The mixture A₃B₂C in a three-dimensional trap, with Gaussian forces

Three bosons A of mass 3, two bosons B of mass 1 and one particle C of mass 2 move in ℝ³, each with p²/2m + ½mx² (ħ = ω = 1). A pair at distance r has V = 0 for AA, V = −2 exp(−r²) for AB, V = −2 exp(−r²) for AC, V = 2 exp(−r²) for BB and V = 4 exp(−r²) for BC. E is the ground-state energy.

Bounds, including those on the pairs' levels, are rounded outwards (lower ones down, upper ones up). The gap and percentages come from the printed numbers.

The total mass is 9 + 2 + 2 = 13. Post's identity makes H − 3/2 a sum of pair terms ½wp² + ½kr² + V, with k = mm′/13 and w = (m + m′)²/(13mm′). Bazley's projection certifies their levels.
pair | number | k | w | √(wk) | first order | level ≥
AA | 3 | 9/13 | 4/13 | 0.46154 | 0.6923 + 0 | 0.6923
AB | 6 | 3/13 | 16/39 | 0.30769 | 0.4615 − 0.5611 | −0.3983
AC | 3 | 6/13 | 25/78 | 0.3846 | 0.5769 − 0.8057 | −0.4759
BB | 1 | 1/13 | 4/13 | 0.15385 | 0.2308 + 0.3849 | 0.3892
BC | 2 | 2/13 | 9/26 | 0.2308 | 0.3462 + 1.0119 | 0.6837
So E ≥ 1.5 + 3 × 0.6923 − 6 × 0.3983 − 3 × 0.4759 + 0.3892 + 2 × 0.6837 = 1.5160.

The internal kinetic energy of A₃ and B₂ can be reshared, since any normalized mix of pᵢ − P/N, pⱼ − P′/N′ and two species' relative momentum is conjugate to r, with P and P′ their total momenta. A share s from N bosons of total mass M gives like pairs w = 4s/M, and n unlike pairs √w = Σ√(s(N − 1)²/Mn) + √((M + M′)²/13MM′n). A gives 0.305 (was 9/13) to AA, 0.396 (was 2/13) to AB and 0.299 (was 2/13) to AC; B gives 0.947 (was 9/13) to AB, 0.027 (was 2/13) to BB and 0.026 (was 2/13) to BC (0.66 s to optimize).
pair | w, rounded down | √(wk) | first order | level ≥
AA | 0.305 × 4/9 ≥ 0.13555 | 0.30634 | 0.4595 + 0 | 0.4595
AB | [√(0.396 × 2/27) + √(0.947 × 1/12) + √(121/1404)]² ≥ 0.55615 | 0.35825 | 0.5374 − 0.4905 | −0.2061
AC | [√(0.299 × 4/27) + √(121/702)]² ≥ 0.39141 | 0.4250 | 0.6375 − 0.7512 | −0.3460
BB | 0.027 × 2 ≥ 0.054000 | 0.06445 | 0.0967 + 0.8027 | 0.2771
BC | [√(0.026 × 1/4) + √(2/13)]² ≥ 0.22359 | 0.18547 | 0.2782 + 1.2212 | 0.6268
Now E ≥ 1.5 + 3 × 0.4595 − 6 × 0.2061 − 3 × 0.3460 + 0.2771 + 2 × 0.6268 = 2.1346.

From above take exp(−½Σar²), with a = 0.77 for AA, 0.48 for AB, 0.88 for AC, −0.018 for BB and −0.16 for BC. A pair has ⟨r²⟩ = (3/2)R and ⟨exp(−r²)⟩ = (1 + R)^(−3/2), where R is its resistance in a network of conductances a. Modes within A have stiffness 3 × 0.77 + 2 × 0.48 + 1 × 0.88 = 4.15 and within B have stiffness 3 × 0.48 − 2 × 0.018 − 1 × 0.16 = 1.244. Energies are rounded up.
pair | R | (3/4)a(1/m + 1/m′) | (3/4)kR | ⟨V⟩ | all such pairs
AA | 2/4.15 ≈ 0.4819 | 0.3850 | 0.2503 | 0 | 1.9059
AB | (2/3)/4.15 + (1/2)/1.244 + 1/2.516 ≈ 0.9600 | 0.4800 | 0.1662 | −0.7288 | −0.4956
AC | (2/3)/4.15 + 1/2.280 ≈ 0.5992 | 0.5500 | 0.2075 | −0.9889 | −0.6942
BB | 2/1.244 ≈ 1.6077 | −0.0270 | 0.0928 | 0.4750 | 0.5408
BC | (1/2)/1.244 + 1/1.0574 ≈ 1.34765 | −0.1800 | 0.1555 | 1.1121 | 2.1752
With the centre of mass, E ≤ 4.9321.

So 2.1346 ≤ E ≤ 4.9321. The gap 2.7975 is 28% of the trial state's Σ|⟨V⟩| = 10.0, and resharing closed 18% of Post's. Gaussians of the unrounded widths overshoot the reshared levels by totals of 0.0052 for AA, 0.4678 for AB, 0.1635 for AC, 0.3159 for BB and 1.5305 for BC, leaving 0.3146 for the trial state's extra kinetic energy and rounding. Attraction wins, as E is below the free 9.

Changing only AB gives:
V for AB | A's share to AB | Post | reshared | upper
2 exp(−r²) | 0.056 | 8.626 | 8.865 | 10.154
−exp(−r²) | 0.239 | 4.507 | 4.808 | 6.814
−4 exp(−r²) | 0.616 | −5.888 | −4.377 | −0.530